First hole band in a continuum model of twisted bilayer MoSe₂ at 2.5°

Take a moiré period of 7.5 nm and a mass of 0.6 mₑ, rounded so that a wave p = (h, j), in reciprocal vectors 60° apart, costs 59|p|² = 59(h² + hj + j²) meV. Summing over g = (1, 0), (−1, 1), (0, −1), and with illustrative couplings, one valley's holes see −16 Σ cos(g·r + 50°) in layer 1 and −16 Σ cos(g·r − 50°) in layer 2. Tunnelling out of layer 2 multiplies by −18 Σ exp(iq·r), over q = (−1/3, −1/3), (2/3, −1/3), (−1/3, 2/3). Bloch vector k has p = k + G + K in layer 1 and k + G − K in layer 2, with K = (1/3, 1/3). G is any reciprocal vector. With bands E₁(k) ≤ E₂(k) ≤ …, bound the first one's width W and the gap Δ = min E₂ − max E₁, and test whether the band is topological.

Bounds not marked as approximate are rounded outwards (lower ones down, upper ones up), scaled squared distances up and margins down. Percentages and bounds on W and Δ come from the printed numbers.

The potential is at least −30.9 and the tunnelling at most 54 in norm, so H ≥ 59|p|² − 84.9. Using that on the waves beyond a cutoff, in the Schur complement, gives a lower matrix to set against Ritz's. At Γ and ±K, combine each wave with its turns by 120°, which takes (1, 0) to (−1, 1), and by 240°, weighted by 1, ωᵐ and ω²ᵐ, with ω = exp(2πi/3). H conserves this rotation index m, and the waves with |p|² ≤ 1/3 give these small matrices:

k | m | layer: diagonal entry | size of coupling | lowest level ≤ | with more waves
Γ | 0 | 1: 59/3 − 16 cos 50° ≈ 9.382; 2: 59/3 − 16 cos 50° ≈ 9.382 | 36 | −26.61 | [−35.56, −35.55]
Γ | 1 | 1: 59/3 − 16 cos 170° ≈ 35.424; 2: 59/3 − 16 cos 170° ≈ 35.424 | 18 | 17.43 | [0.26, 0.27]
Γ | 2 | 1: 59/3 − 16 cos 290° ≈ 14.194; 2: 59/3 − 16 cos 290° ≈ 14.194 | 18 | −3.80 | [−7.70, −7.69]
K | 0 | 1: 59/3 − 16 cos 50° ≈ 9.38; 2: 0 | 18√3 | −26.83 | [−38.57, −38.56]
K | 1 | 1: 59/3 − 16 cos 290° ≈ 14.194 | – | 14.20 | [0.29, 0.30]
K | 2 | 1: 59/3 − 16 cos 170° ≈ 35.424 | – | 35.43 | [7.07, 7.08]

Inversion with the layers swapped gives −K the levels of K, with the same m. In the whole zone |k| ≤ 1/√3, and one lower matrix serves for all levels below 2 if the omitted waves lie higher:

waves | omitted waves at least | upper − lower for E₁ and E₂ at the corners
24 | 59(√(13/3) − 1/√3)² − 84.9 ≈ 49 | up to about 3.6
42 | 59(√(19/3) − 1/√3)² − 84.9 ≈ 137 | up to about 0.085
72 | 59(√(31/3) − 1/√3)² − 84.9 ≈ 325 | up to about 0.00038

The symmetry k → −k, the rotations and a mirror with complex conjugation leave 1/12 of the zone, a triangle with corners Γ = (0, 0), M = (1/2, 0) and K = (1/3, 1/3). Cut it into cells, and let μ ≤ E₁ be the lower matrix's least eigenvalue. For any point c, μ − 59|k − c|² is concave in k, so its least value at the corners bounds the whole cell. With rounded entries, four triangles give E₁ ≥ −39.70:

corners | μ there | c | 59 × squared distance to c | least difference
Γ, (1/4, 0), (1/6, 1/6) | −35.56, −37.02, −37.35 | (0.12, 0.11) | 2.35, 0.87, 0.48 | −37.91
(1/6, 1/6), (1/3, 1/12), K | −37.35, −37.97, −38.57 | (0.29, 0.25) | 1.92, 1.33, 0.74 | −39.31
(1/4, 0), M, (1/6, 1/6) | −37.02, −38.26, −37.35 | (0.36, 0.07) | 1.46, 0.87, 1.66 | −39.13
(1/3, 1/12), M, K | −37.97, −38.26, −38.57 | (0.41, 0.18) | 1.34, 1.44, 1.05 | −39.70

From above, freeze each cell's lowest state at its centre. Its energy is convex in k, so the corners prove E₁ ≤ −34.20:

corners | frozen state's energy there
Γ, (1/4, 0), (1/12, 1/12) | −34.20, −35.87, −35.95
(1/12, 1/12), (1/4, 0), (1/6, 1/6) | −35.68, −36.48, −36.89
(1/6, 1/6), M, K | −36.09, −36.60, −37.17
(1/4, 0), M, (1/6, 1/6) | −36.52, −36.95, −36.29

E₂ is bounded from below like E₁, after adding to the lower matrix a large multiple of the projector on the centre's lowest state, which has rank one. Conversely, E₁ ≤ −38.56304 at K, E₁ ≥ −35.55431 at Γ and E₂ ≤ −7.69803 at Γ, so Δ ≤ 27.85628 and W ≥ 3.00873. The slack is the distance to that, as a share of it. Now bisect the worst cell repeatedly, each half keeping its parent's bound if that is better. Here the corner values and distances aren't rounded.

triangles, at most | min E₁ ≥ | max E₁ ≤ | min E₂ ≥ | W ≤ | slack | time
4 | −39.65 | −34.20 | −8.45 | 5.45 | 81% | 0.2 s
16 | −38.617 | −35.553 | −7.699 | 3.064 | 1.8% | 0.7 s
64 | −38.56311 | −35.55393 | −7.69824 | 3.00918 | 0.015% | 1.5 s

So 3.00873 ≤ W ≤ 3.00918 and 27.85569 ≤ Δ ≤ 27.85628 meV. The band is isolated, with Δ/W ≥ 9.2, and has m = 0, 0 and 0 at Γ, K and −K. Up to sign, their sum is the Chern number modulo 3, so that is a multiple of 3, perhaps zero.

As the bias (half of which is added to layer 1, and half taken from the last layer) varies from its 0 meV, these are the lowest state's m and the least margin by which it lies below the next:

bias | Γ | K | −K
0 | 0, by 27 | 0, by 38 | 0, by 38
5 | 0, by 27 | 0, by 40 | 0, by 37
15 | 0, by 27 | 0, by 44 | 0, by 33
40 | 0, by 23 | 0, by 50 | 0, by 26
80 | 0, by 18 | 0, by 49 | 0, by 19